Temple and Lehmann bounds for an attractive power law in two dimensions, |m| = 1

In the continuum in two dimensions, H = −∇² + V(r) (ħ = 1, mass ½), with V(r) = −1/r^(3/4). Bound the lowest level E with |m| = 1, using N-term polynomials in r times r^(3/2) e^(−0.35r) or in r² times r^(3/2) e^(−0.03r²) as reduced radial functions. Errors are relative to the binding energy.

Bounds are rounded outwards (lower ones down, upper ones up), and Temple's parameter ρ is rounded down. Errors and the gap come from the printed numbers.

Temple's bound, E ≥ ⟨H⟩ − σ²/(ρ − ⟨H⟩) with σ² = ⟨H²⟩ − ⟨H⟩², follows from (H − E)(H − ρ) ≥ 0. It needs a ρ above ⟨H⟩ and no higher than the rest of this sector's spectrum. Interval arithmetic shows V ≥ −0.04586 − 1.32/r. That Coulomb potential, a constant plus −b/r with b = 1.32, adds −b²/(2n + 3)² to that constant for n nodes. It therefore has its second level at −0.04586 − (1.32/5)² ≈ −0.11556, so take ρ = −0.116. For reference, node counting gives −0.203167133 < E < −0.203167132. The tables give the N-term Ritz upper bound, that state's variance and Temple bound, and Lehmann's lower bound. Brackets give errors from the middle of the node count's interval.

For u = r^(3/2) e^(−0.35r), Hu/u = 1.05/r − 1/r^(3/4) − 0.1225. ⟨1/r⟩ = 7/30 ≈ 0.2333333 and ⟨1/r^(3/4)⟩ ≈ 0.3251516, so ⟨H⟩ ≈ −0.2026516. The square is 1.1025/r² − 2.1/r^(7/4) + 1/r^(3/2) − 0.25725/r + 0.245/r^(3/4) + 0.01500625, so ⟨H²⟩ ≈ 0.0900375 − 0.2124324 + 0.1297574 − 0.0600250 + 0.0796621 + 0.0150063 ≈ 0.0420059 and σ² ≈ 0.0009382. Temple subtracts 0.0009382/0.08665 ≈ 0.01083.
With u normalized and ru added, the matrices of 1, H and H² are S ≈ [[1, 5.71429], [5.71429, 40.8163]], H ≈ [[−0.202652, −1.15963], [−1.15963, −7.16563]] and G ≈ [[0.0420059, 0.226329], [0.226329, 1.47487]]. From the unrounded entries, Ritz's equation is λ² + 0.2675617λ + 0.01315382 ≈ 0. Lehmann's bound, the best Temple bound in the span, is the root below ρ of det(G − ρH − λ(H − ρS)), here λ² − 0.2634663λ − 0.09620793 ≈ 0.
N | Ritz | its σ² | its Temple bound | Lehmann
1 | −0.20265 (0.25%) | 0.000938 | −0.214 (5.3%) | −0.214 (5.3%)
2 | −0.20265 (0.25%) | 0.000898 | −0.2131 (4.9%) | −0.2053 (1.0%)
3 | −0.203070 (0.048%) | 0.000283 | −0.2064 (1.6%) | −0.2043 (0.56%)
4 | −0.203149 (0.0089%) | 0.000102 | −0.2044 (0.61%) | −0.20363 (0.23%)
6 | −0.2031650 (0.0010%) | 0.0000313 | −0.20353 (0.18%) | −0.20333 (0.080%)
8 | −0.20316657 (0.00028%) | 0.0000153 | −0.20335 (0.090%) | −0.203247 (0.039%)
At N = 8 (50 ms), the Ritz state's innermost 1% of probability carries 97% of σ², and its outermost 1% carries under 1%. The node count's ρ = −0.1051 would take Lehmann's bound to −0.203217 (0.025%).

For u = r^(3/2) e^(−0.03r²), Hu/u = −1/r^(3/4) + 0.24 − 0.0036r². ⟨1/r^(3/4)⟩ ≈ 0.3121713 and ⟨r²⟩ = 100/3 ≈ 33.33333, so ⟨H⟩ ≈ −0.1921713. The square is 1/r^(3/2) − 0.48/r^(3/4) + 0.0576 + 0.0072r^(5/4) − 0.001728r² + 0.00001296r⁴, so ⟨H²⟩ ≈ 0.1098840 − 0.1498422 + 0.0576000 + 0.0608734 − 0.0576000 + 0.0216000 ≈ 0.0425152 and σ² ≈ 0.0055854. Temple subtracts 0.0055854/0.076171 ≈ 0.07333.
Adding r²u gives S ≈ [[1, 33.3333], [33.3333, 1666.67]], H ≈ [[−0.192171, −6.45464], [−6.45464, −236.557]] and G ≈ [[0.0425152, 1.36249], [1.36249, 50.9286]]. From the unrounded entries, Ritz's equation is λ² + 0.227760λ + 0.00683483 ≈ 0. Lehmann's is λ² + 0.150804λ − 0.0288711 ≈ 0.
N | Ritz | its σ² | its Temple bound | Lehmann
1 | −0.192 (5.5%) | 0.00559 | −0.266 (31%) | −0.266 (31%)
2 | −0.192 (5.5%) | 0.00551 | −0.265 (30%) | −0.262 (29%)
3 | −0.1999 (1.6%) | 0.00365 | −0.244 (20%) | −0.232 (14%)
4 | −0.2001 (1.5%) | 0.00359 | −0.243 (20%) | −0.232 (14%)
6 | −0.2017 (0.72%) | 0.00273 | −0.234 (15%) | −0.223 (9.8%)
8 | −0.20238 (0.39%) | 0.00219 | −0.228 (12%) | −0.219 (7.8%)
At N = 8 (60 ms), the Ritz state's innermost 1% of probability carries 71% of σ², and its outermost 1% carries 2%.

With ρ = −0.116, the tables give at best −0.203247 ≤ E ≤ −0.20316657, a gap of 0.040%.